Lower bounds from smaller clusters, for charges (−1, −1, +4, −1) of masses (5, 5, 3, 1)

Four point charges move in continuous three-dimensional space, with H = Σ pᵢ²/2mᵢ + Σᵢ<ⱼ qᵢqⱼ/rᵢⱼ and ħ = 1. Particles 1 to 4 have charges −1, −1, +4, −1 and masses 5, 5, 3, 1. E is the bottom of the spectrum, at zero total momentum, with identical particles symmetric in space. Labels such as 13 name groups of particles. Bound E by splitting H.

Bounds are rounded outwards (lower ones down, upper ones up). Gaps, and percentages of them, come from the printed numbers.

If H is split into pieces, E is at least the sum of their ground energies. An attraction −g/r with kinetic energy νk²/2, where the momentum k is conjugate to the separation, has the ground energy −g²/(2ν). An isolated pair has ν = 1/mᵢ + 1/mⱼ:
attracting pairs | g | ν | energy alone
13, 23 | 4 | 8/15 | −15
34 | 4 | 4/3 | −6

Drop the repulsions (12, 14, 24) and divide each particle's kinetic energy equally among its attractions. Rounded down, the pairs get ν₁₃ = ν₂₃ = 0.3111; ν₃₄ = 10/9, so E ≥ −½[2 × 16/0.3111 + 16/(10/9)] ≥ −58.631. Better, particle 3 gives 0.5 to 13 and 0.5 to 23. Then ν₁₃ = ν₂₃ = 11/30; ν₃₄ = 1, and E ≥ −½[2 × 16/(11/30) + 16/1] ≥ −51.637.

At zero total momentum p₁ can be eliminated, and any combination Σcₙpₙ with cⱼ − cᵢ = 1 (and c₁ = 0) is conjugate to the separation of i and j. A semidefinite program picks
k₁₃ = 0.652p₂ + p₃ + 0.595p₄, ν₁₃ = 0.47
k₂₃ = −0.652p₂ + 0.348p₃ − 0.056p₄, ν₂₃ = 0.47
k₃₄ = −0.065p₃ + 0.935p₄, ν₃₄ = 1.177
To three decimals, Σνk² is 0.4p₂² + 0.532p₃² + 1.197p₄² + 0.4p₂·p₃ + 0.399p₂·p₄ + 0.398p₃·p₄, and twice the kinetic energy is 0.4p₂² + 0.533p₃² + 1.2p₄² + 0.4p₂·p₃ + 0.4p₂·p₄ + 0.4p₃·p₄. Unrounded, the latter minus the former is positive semidefinite. So E ≥ −½[2 × 16/0.47 + 16/1.177] ≥ −40.840.

A triple can also keep part of a repulsion. Each takes a positive part of the kinetic form, which fixes its three ν (rounded here, with their shares of the isolated values; the rest of each is spent in triples that lack that pair). Its energy is at least inf (hφ)/φ for its Hamiltonian h and any φ > 0 (Barta). Here log φ is a polynomial of 255 terms in compactified distances, and Bernstein expansions verify the infimum. With optimized shares:
123: potential −3.32/r₁₃ − 3.32/r₂₃ + 1/r₁₂, with ν₁₃ = 0.4403 (83%), ν₂₃ = 0.4403 (83%), ν₁₂ = 0.3027 (76%). Its pair 13 alone would have −12.52, and the triple is above −22.0519.
134 (and likewise 234): potential −0.68/r₁₃ − 2/r₃₄ + 1/r₁₄, with ν₁₃ = 0.08717 (16%), ν₃₄ = 0.61339 (46%), ν₁₄ = 0.49954 (42%). Its pair 34 alone would have −3.261, and the triple is above −3.6865.
So E ≥ −22.0519 − 2 × 3.6865 ≥ −29.425.

From above, 200 correlated Gaussians give E ≤ −29.169, in ball arithmetic. Relative to that energy:
pieces | E ≥ | gap | seconds
pairs, equal shares | −58.631 | 101% | –
pairs, tuned shares | −51.637 | 77% | –
pairs, mixed momenta | −40.840 | 40% | 0.02
triples | −29.425 | 0.88% | 32
Thus −29.425 ≤ E ≤ −29.169, from the row for triples. Triples close 98% of the gap that pairs leave.

The rest is uncertified. The triples' own trial energies add up to −29.351, so up to about 29% of their gap comes from bounding them, and the rest from the splitting. With the repulsions dropped, the best triples would give about −40.1. In the Gaussian state the repulsion is 5.22 (12) and 3.66 (14, 24), or 76% of the pairs' gap of 11.671. Each triple's mean in that state exceeds its bound. The last column is the loss, relative to |E|, of the best splitting without that triple and its copies.
triple | mean | excess, over all copies | loss without it
123 | −21.9680 | 0.0839 | 21%
134 (×2) | −3.6008 | 0.1714 | 17%

The relaxations' optimal ⟨1/r⟩, beside the Gaussian state's:
pairs | coupling | pairs' optimum | triples' optimum | Gaussians
12 | +1 | dropped | 5.2 | 5.22
13, 23 | −4 | 8.51 | 7.4 | 7.42
14, 24 | +1 | dropped | 1.8 | 1.83
34 | −4 | 3.40 | 2.1 | 1.96